Coupled CH₃ and CD₃ tops in 3,5-dimethylisoxazole

In 3,5-dimethylisoxazole (SMILES Cc1cc(C)on1), top 1 is a CH₃ on C and top 2 a CD₃ on C, with top 1 nearer to the N atom. Let φᵢ be top i's angle from the potential's minimum, right-handed about the bond that points out to it. With pᵢ = −i∂/∂φᵢ, yᵢ = 1 − cos 3φᵢ and sᵢ = sin 3φᵢ, the model on the torus is, in cm⁻¹,

H = 5.52p₁² + 2.9p₂² − 0.52p₁p₂ + 162y₁ + 115y₂ − 3y₁y₂ + s₁s₂.

The potential was fitted to MP2/def2-TZVP energies of relaxed structures (rms error 7 cm⁻¹), and the kinetic terms come from the moments of inertia; the rounded numbers define H. Each pᵢ is conserved modulo 3. Let E(σ₁,σ₂) be the lowest level with pᵢ ≡ σᵢ, and bound E(0,0), E(1,0), E(0,1), E(1,1) and E(1,−1) well enough to order them. All claims are about this model, not about experiment.

Bounds, including derived ones and the separated tops' levels, are rounded outwards (lower ones down, upper ones up), unless marked ≈. The percentage comes from the printed numbers.

First separate the tops, using −0.52p₁p₂ ≥ −0.26(p₁² + p₂²), −3y₁y₂ ≥ −1.5(y₁² + y₂²) and s₁s₂ ≥ −0.5(s₁² + s₂²), with y² = 2y − s². Then H ≥ h₁ + h₂, with h₁ = 5.26p₁² + 159y₁ + s₁² and h₂ = 2.64p₂² + 112y₂ + s₂². Plane waves with a bounded tail give their two lowest levels from below: h₁ has 58.486 and 168.669 for σ = 0, and 58.513 and 167.842 for σ = ±1; h₂ has 35.173 and 101.981 for σ = 0, and 35.175 and 101.881 for σ = ±1. The sum of the two tops' lowest levels bounds a sector's lowest level. The smaller sum with one top excited, β, bounds its next level.

sector | separable bound | β
(0,0) | 93.659 | 160.467
(1,0) | 93.686 | 160.494
(0,1) | 93.661 | 160.367
(1,1) | 93.688 | 160.394
(1,−1) | 93.688 | 160.394

Against the upper bound E(0,0) ≤ 96.9994012 found below, this is 3.34 too low (3.4% of E(0,0), in 400 ms), whereas the product state closest to the last Ritz vector below gives E(0,0) ≤ 97.054, 0.055 higher. Switching on one coupling at a time (uncertified), −0.52p₁p₂ moves the level by −0.045 and leaves a slack of 2.9; −3y₁y₂ moves the level by −0.10 and leaves a slack of 0.18; s₁s₂ moves the level by −0.00039 and leaves a slack of 0.27.

In waves with pᵢ = σᵢ + 3kᵢ, the diagonal is the kinetic energy plus 274, and the elements for a step in (p₁, p₂) are −79.5 for ±(3, 0), −56 for ±(0, 3), −1 for ±(3, 3) and −0.5 for ±(3, −3). Keep |kᵢ| ≤ M. The Ritz vector's mean and variance, evaluated exactly, go into Temple's inequality with β. In the table it first beats the separable bound at M = 3, where it is 97.0165 − 10.354/(160.467 − 97.0165) ≈ 96.853 for E(0,0). Differences between sectors are taken before the levels' bounds are rounded.

M | E(0,0) | E(1,0) − E(0,0) | E(0,1) − E(0,0) | E(1,1) − E(1,−1) | time
1 | [28, 116] | [−93, 89] | [−90, 88] | [−101, 101] | 9 ms
2 | [92.3, 98.0] | [−7, 6] | [−7, 6] | [−8, 8] | 20 ms
3 | [96.85, 97.02] | [−0.21, 0.21] | [−0.22, 0.18] | [−0.32, 0.32] | 30 ms
4 | [96.9976, 96.9996] | [0.0292, 0.0342] | [0.0007, 0.0062] | [−0.0048, 0.0048] | 50 ms
5 | [96.999391, 96.999402] | [0.032221, 0.032248] | [0.004096, 0.004133] | [−3.6×10⁻⁵, 2.9×10⁻⁵] | 80 ms
6 | [96.9994010, 96.9994012] | [0.032237, 0.032238] | [0.0041214, 0.0041216] | [−3.61×10⁻⁶, −3.38×10⁻⁶] | 100 ms
7 | [96.9994011, 96.9994012] | [0.032237, 0.032238] | [0.0041215, 0.0041216] | [−3.4962×10⁻⁶, −3.4956×10⁻⁶] | 200 ms

The sign of E(1,0) − E(0,0) is fixed at M = 4, the sign of E(0,1) − E(0,0) is fixed at M = 4 and the sign of E(1,1) − E(1,−1) is fixed at M = 6. The last row's bounds also put E(1,0) − E(0,1) in [0.028115, 0.028116] and E(1,1) − E(1,0) in [0.0041181, 0.0041182], so the order in 3,5-dimethylisoxazole is E(0,0) < E(0,1) < E(1,0) < E(1,1) < E(1,−1). The splitting E(1,0) − E(0,0) is 966.44 to 966.48 MHz. For independent tops the splittings would add; here the mean of E(1,±1) departs from that by an amount in [−1.68×10⁻⁶, −1.67×10⁻⁶]. Alone, and uncertified, −0.52p₁p₂ would make E(1,1) − E(1,−1) equal to −3.2×10⁻⁶, and s₁s₂ to −5.0×10⁻¹³.

Gaps and ratios use the printed bounds unless stated. Intermediate decimals and uncertified values are each rounded from full precision. The conclusions use the row M = 7.